Three strictly correlated electrons in a dome-shaped dot with a dome-shaped core

In the continuous plane, three electrons have a density ρ that is the sum of a part ∝ (1 − r²/4)² for r < 2, holding 1, and a part ∝ (1 − r²/36) for r < 6, holding 2. Pairs at distance d repel with w = 1/√(d² + 0.25). V is the least mean repulsion of any plan, a joint distribution of the 3 positions with density ρ.

Bounds on V are rounded outwards (lower ones down, upper ones up), and percentages come from the printed numbers.

A first bound uses only ∫r²ρ = 1·1 + 2·12 = 25. As Σ_{i<j} d² = 3Σ|r_i|² − |Σr_i|², the mean d² of the 3 pairs is at most 1·25 = 25, and since w is falling and convex in d², V is at least 3 times w at that d²: V ≥ 0.597.

Upper bounds. The mean number N(r) within r is 1, 2 at r = 1.31, 3.25. Cut ρ into 1200 thin annuli of equal weight, deal them into 400 equally likely configurations, optimize each one's angles and rotate it at random. Placing electrons at N(r) = t, 1 + t, 2 + t for 0 < t < 1 gives V ≤ 0.779812, the zigzag t, 2 − t, 2 + t gives 0.741734, and annealing the deal gives 0.741637 (2 s).

Lower bounds. Suppose w ≥ g = u(r) + u(r′) + Σ_{l≤L} K_l(r, r′) cos lθ at all radii and mutual angles θ, where each kernel K_l is positive semidefinite. Summed over all pairs and self-pairs, its term is a sum of squared multipole moments, which average at least those of ρ (zero for l > 0). So V ≥ 2∫ρu + ½∬ρρK₀ − ½Σ∫ρK_l(r, r). A semidefinite program finds g in 16 radial splines, and interval arithmetic checks it everywhere, lowering it slightly where needed. Gaps to the best plan are relative to its repulsion:
L | unknowns | V ≥ | gap | time | g at r = r′ = 2.2
0 | 136 | 0.684402 | 7.7% | 5 s | 0.226
1 | 272 | 0.741371 | 0.036% | 6 s | 0.302 + 0.084 cos θ
2 | 408 | no gain | 0.036% | 6 s | 0.302 + 0.084 cos θ
3 | 544 | 0.741378 | 0.035% | 7 s | 0.302 + 0.084 cos θ
Terms of g under 0.0005 in size are left out.

So 0.741378 ≤ V ≤ 0.741637. What follows is uncertified.

The bound's derivative approximates the Kantorovich potential v = δV/δρ; a trap −v would balance the repulsion. The last three columns are averages over the best plan, for an electron at r and for the count within r:
r | N(r) | ρ | v − v(5) | outward force | distance to nearest neighbour | count's variance
0.5 | 0.20 | 0.24 | 0.509 | 0.086 | 3.2 | 0.16
0.92 | 0.60 | 0.18 | 0.463 | 0.13 | 2.8 | 0.24
1.2 | 0.89 | 0.13 | 0.424 | 0.15 | 2.6 | 0.09
1.6 | 1.23 | 0.064 | 0.365 | 0.15 | 2.6 | 0.18
2.2 | 1.50 | 0.031 | 0.277 | 0.14 | 2.9 | 0.25
2.8 | 1.78 | 0.028 | 0.198 | 0.12 | 3.2 | 0.17
3.4 | 2.08 | 0.024 | 0.131 | 0.10 | 3.5 | 0.10
4 | 2.38 | 0.020 | 0.0745 | 0.085 | 4.1 | 0.24
5 | 2.81 | 0.011 | 0 | 0.065 | 5.2 | 0.15

How closely the rounded series for g follow w at r = r′ = 2.2:
θ | w | L = 1 | L = 2 | L = 3
15° | 1.313 | 0.383 | 0.383 | 0.383
30° | 0.804 | 0.375 | 0.375 | 0.375
45° | 0.569 | 0.361 | 0.361 | 0.361
60° | 0.443 | 0.344 | 0.344 | 0.344
75° | 0.367 | 0.324 | 0.324 | 0.324
90° | 0.317 | 0.302 | 0.302 | 0.302
105° | 0.284 | 0.280 | 0.280 | 0.280
120° | 0.260 | 0.260 | 0.260 | 0.260
150° | 0.234 | 0.229 | 0.229 | 0.229
180° | 0.226 | 0.218 | 0.218 | 0.218

Each program's dual is a relaxed pair distribution. In any plan 3 + 2⟨Σ_{i<j} cos lθ⟩ is a mean square, but these distributions need to keep it nonnegative only for l ≤ L:
l | L = 1 | L = 2 | L = 3 | plan
1 | 0.2 | 0.2 | 0.3 | 0.2
2 | 0.8 | 0.8 | 0.8 | 0.8
3 | 5 | 6 | 6 | 6
4 | 3 | 3 | 3.0 | 3
5 | 2.5 | 2.5 | 2.6 | 2.7
6 | 2.2 | 2.2 | 2.2 | 1.6

Some of the plan's configurations, as radii and angles from the outermost, with their repulsion before rounding:
3.6 at 0°, 3.1 at 144°, 0.35 at 265°: repulsion 0.732
4.0 at 0°, 2.5 at 130°, 0.62 at 270°: repulsion 0.739
4.3 at 0°, 2.2 at 122°, 0.82 at 268°: repulsion 0.743
4.7 at 0°, 1.7 at 115°, 1.0 at 266°: repulsion 0.753
5.3 at 0°, 1.4 at 105°, 1.2 at 263°: repulsion 0.728